Where Temple's bound loses for ¹A₁, ³A₁ and ³E in two electrons on charges 3/2, 1, 3/2, 3/2 and 3/2 (trigonal bipyramid, R = 1.5 bohr)

Two electrons move in the continuum around fixed point charges: X(1) and X(2) are the poles of a trigonal bipyramid with every edge R, and X(3), X(4) and X(5) go round its equator, where R = 1.5. In atomic units Ĥ = h₁ + h₂ + 1/r₁₂, with h = −∇²/2 − (3/2)/r_X(1) − 1/r_X(2) − (3/2)/r_X(3) − (3/2)/r_X(4) − (3/2)/r_X(5). Energies omit the Coulomb energy among the centres, 3·(3/2)/1.5 + 6·(9/4)/1.5 + (3/2)/2.449 ≈ 12.612. The point group is C3v, with X(1) at (0, 0, 1.14), X(2) at (0, 0, −1.31) and X(3) at (0.87, 0, −0.09) and the others placed by symmetry. In each of the sectors ¹A₁ (totally symmetric), ³A₁ and ³E (transforming like x), the levels are E₀ ≤ E₁ ≤ …, with each multiplet counted once. How is a trial function's residual spread over kinetic energy, and what does weighting it gain?

Bounds are rounded outwards (lower ones and ρ down, upper ones up), and gaps and percentages come from the printed numbers. Gaps, w and w·m are rounded up, and shares of ‖r‖² down.

Certified lower bounds on the levels of h include −5.516 (1a₁), −4.093 (2a₁), −4.044 (1e), −3.041 (3a₁), −2.603 (4a₁) and −2.445 (2e). Their sums bound the levels of Ĥ, as the repulsion is positive. Bazley's projection, 1/r₁₂ ≥ (Q r₁₂ Q)⁻¹ with Q spanned by the pairs of 35 orbitals, restores part of it:

sector | some low configurations without repulsion | Bazley's E₀ ≥ | Bazley's E₁ ≥
¹A₁ | (1a₁)² −11.032, 1a₁ 2a₁ −9.609, 1a₁ 3a₁ −8.557 | −10.154 | −8.786
³A₁ | 1a₁ 2a₁ −9.609, 1a₁ 3a₁ −8.557, 1a₁ 4a₁ −8.119 | −8.998 | −7.981
³E | 1a₁ 1e −9.560, 2a₁ 1e −8.137, 1a₁ 2e −7.961 | −8.925 | −7.531

For a normalized ψ of K symmetrized correlated Gaussians, λ = ⟨Ĥ⟩ is an upper bound and r = (Ĥ − λ)ψ is the residual. If λ < ρ ≤ E₁, then (Ĥ − E₀)(Ĥ − ρ) ≥ 0, which gives Temple's E₀ ≥ λ − ‖r‖²/(ρ − λ). Even with half its kinetic energy, h is certified to stay above −6.6. So with T the electrons' kinetic energy and any s > 0, Ĥ + c ≥ (T + s)/2 for c = 13.2 + s/2. Dividing the product by Ĥ + c discounts the residual's short wavelengths, and gives the weighted bound E₀ ≥ λ − μ(ρ + c)/(ρ − λ) for a certified μ ≥ 2⟨r|(T + s)⁻¹|r⟩. Both norms are rounded up far enough to cover the rounding of λ.

Both norms come from m(t) = ⟨r|exp(−tT)|r⟩, in which kinetic energies above about 1/t are damped: ‖r‖² = m(0), and μ must be at least 2∫exp(−st)m(t)dt over t > 0. That integrand is convex, so trapezoids overestimate it, and any μ ≥ Σ w·m will do. The weight w is exp(−st) times the lengths of the intervals beside t, with 2/s for the unbounded one. Each sector's first table has m for several bases, and that sum for the largest, all rounded up. Its second compares some smaller bases' gaps with their error, estimated by the height δ of their λ above the best one.

¹A₁ has ρ = −8.786, s = 2 and c = 14.2:

t | m, K = 8 | m, K = 32 | m, K = 128 | w | w·m
0 | 2.26 | 0.587 | 0.0953 | 2.00×10⁻⁵ | 1.91×10⁻⁶
2×10⁻⁵ | not computed | not computed | 0.0132 | 0.000100 | 1.32×10⁻⁶
0.0001 | not computed | 0.208 | 0.00553 | 0.000480 | 2.66×10⁻⁶
0.0005 | not computed | 0.0757 | 0.00180 | 0.00190 | 3.42×10⁻⁶
0.002 | 0.774 | 0.0278 | 0.000637 | 0.00947 | 6.04×10⁻⁶
0.01 | 0.213 | 0.00825 | 0.000186 | 0.0471 | 8.77×10⁻⁶
0.05 | 0.0450 | 0.00168 | 3.96×10⁻⁵ | 0.172 | 6.82×10⁻⁶
0.2 | 0.00594 | 0.000253 | 5.71×10⁻⁶ | 0.637 | 3.64×10⁻⁶
1 | 0.000345 | 1.70×10⁻⁵ | 3.50×10⁻⁷ | 0.244 | 8.54×10⁻⁸

The sum is at most 3.47×10⁻⁵. With μ = 3.47×10⁻⁵ and λ = −10.109303 the gap is 3.47×10⁻⁵·5.414/1.323303 ≤ 0.000142, against Temple's 0.0953/1.323303 ≤ 0.0721. So E₀ ∈ [−10.109445, −10.109303].

K | λ | δ | ‖r‖² | μ | Temple gap/δ | weighted gap/δ
2 | −9.998 | 0.111 | 3.56 | 0.192 | 26 | 7.7
4 | −10.066 | 0.0433 | 2.55 | 0.0883 | 46 | 8.6
8 | −10.094 | 0.0153 | 2.26 | 0.0338 | 113 | 9.1
16 | −10.1062 | 0.00310 | 1.05 | 0.00732 | 257 | 9.7
32 | −10.10877 | 0.000533 | 0.587 | 0.00141 | 833 | 11

³A₁ has ρ = −7.981, s = 2 and c = 14.2:

t | m, K = 8 | m, K = 32 | m, K = 128 | w | w·m
0 | 2.36 | 0.756 | 0.131 | 2.00×10⁻⁵ | 2.62×10⁻⁶
2×10⁻⁵ | not computed | not computed | 0.0194 | 0.000100 | 1.94×10⁻⁶
0.0001 | not computed | not computed | 0.00640 | 0.000480 | 3.08×10⁻⁶
0.0005 | not computed | 0.140 | 0.00239 | 0.00190 | 4.55×10⁻⁶
0.002 | 0.936 | 0.0475 | 0.000893 | 0.00947 | 8.46×10⁻⁶
0.01 | 0.306 | 0.0154 | 0.000260 | 0.0471 | 1.23×10⁻⁵
0.05 | 0.0699 | 0.00350 | 5.50×10⁻⁵ | 0.172 | 9.46×10⁻⁶
0.2 | 0.0123 | 0.000503 | 6.68×10⁻⁶ | 0.637 | 4.26×10⁻⁶
1 | 0.000738 | 1.75×10⁻⁵ | 2.78×10⁻⁷ | 0.244 | 6.79×10⁻⁸

The sum is at most 4.68×10⁻⁵. With μ = 4.68×10⁻⁵ and λ = −8.979433 the gap is 4.68×10⁻⁵·6.219/0.998433 ≤ 0.000292, against Temple's 0.131/0.998433 ≤ 0.132. So E₀ ∈ [−8.979725, −8.979433].

K | λ | δ | ‖r‖² | μ | Temple gap/δ | weighted gap/δ
2 | −8.793 | 0.186 | 3.96 | 0.316 | 26 | 13
4 | −8.904 | 0.0754 | 3.42 | 0.148 | 49 | 13
8 | −8.957 | 0.0224 | 2.36 | 0.0485 | 108 | 14
16 | −8.9734 | 0.00603 | 1.37 | 0.0133 | 229 | 14
32 | −8.9783 | 0.00113 | 0.756 | 0.00276 | 671 | 15

³E has ρ = −7.531, s = 2 and c = 14.2:

t | m, K = 8 | m, K = 32 | m, K = 128 | w | w·m
0 | 1.81 | 0.497 | 0.153 | 2.00×10⁻⁵ | 3.06×10⁻⁶
2×10⁻⁵ | not computed | not computed | 0.0190 | 0.000100 | 1.90×10⁻⁶
0.0001 | not computed | not computed | 0.00634 | 0.000480 | 3.05×10⁻⁶
0.0005 | not computed | 0.0794 | 0.00230 | 0.00190 | 4.37×10⁻⁶
0.002 | 0.434 | 0.0331 | 0.000971 | 0.00947 | 9.20×10⁻⁶
0.01 | 0.178 | 0.0102 | 0.000341 | 0.0471 | 1.61×10⁻⁵
0.05 | 0.0585 | 0.00263 | 8.35×10⁻⁵ | 0.172 | 1.44×10⁻⁵
0.2 | 0.0108 | 0.000390 | 1.17×10⁻⁵ | 0.637 | 7.46×10⁻⁶
1 | 0.000571 | 1.81×10⁻⁵ | 4.77×10⁻⁷ | 0.244 | 1.17×10⁻⁷

The sum is at most 5.97×10⁻⁵. With μ = 5.97×10⁻⁵ and λ = −8.903610 the gap is 5.97×10⁻⁵·6.669/1.372610 ≤ 0.000291, against Temple's 0.153/1.372610 ≤ 0.112. So E₀ ∈ [−8.903901, −8.903610].

K | λ | δ | ‖r‖² | μ | Temple gap/δ | weighted gap/δ
2 | −8.807 | 0.0966 | 3.81 | 0.169 | 31 | 9.1
4 | −8.858 | 0.0456 | 2.73 | 0.0835 | 45 | 9.2
8 | −8.887 | 0.0166 | 1.81 | 0.0334 | 80 | 9.9
16 | −8.8993 | 0.00431 | 1.34 | 0.0101 | 227 | 11
32 | −8.90288 | 0.000730 | 0.497 | 0.00191 | 496 | 13

At most 2.72 m(t) of ‖r‖² can lie at kinetic energies T < 1/t, so the rest lies higher. That share is shown for the largest basis, using a lower bound on its ‖r‖². The table also gives the factors by which the error and the two norms fall as K grows, and the enclosure's width relative to the ionization energy (the ion's ground energy, from a separate trial function, less this level's upper bound: −5.513 + 10.109 = 4.596 for ¹A₁, −5.513 + 8.979 = 3.466 for ³A₁, −5.513 + 8.903 = 3.390 for ³E).

sector | share of ‖r‖² | K | δ falls by | μ by | ‖r‖² by | width | seconds for the largest basis
¹A₁ | 1 − 2.72·0.00553/0.0940 ≥ 83% at T > 10000 | 8 → 32 | 29 | 24 | 3.9 | 0.0031% | 70
³A₁ | 1 − 2.72·0.00640/0.130 ≥ 86% at T > 10000 | 8 → 32 | 20 | 18 | 3.1 | 0.0084% | 72
³E | 1 − 2.72·0.00634/0.151 ≥ 88% at T > 10000 | 8 → 32 | 23 | 17 | 3.6 | 0.0086% | 72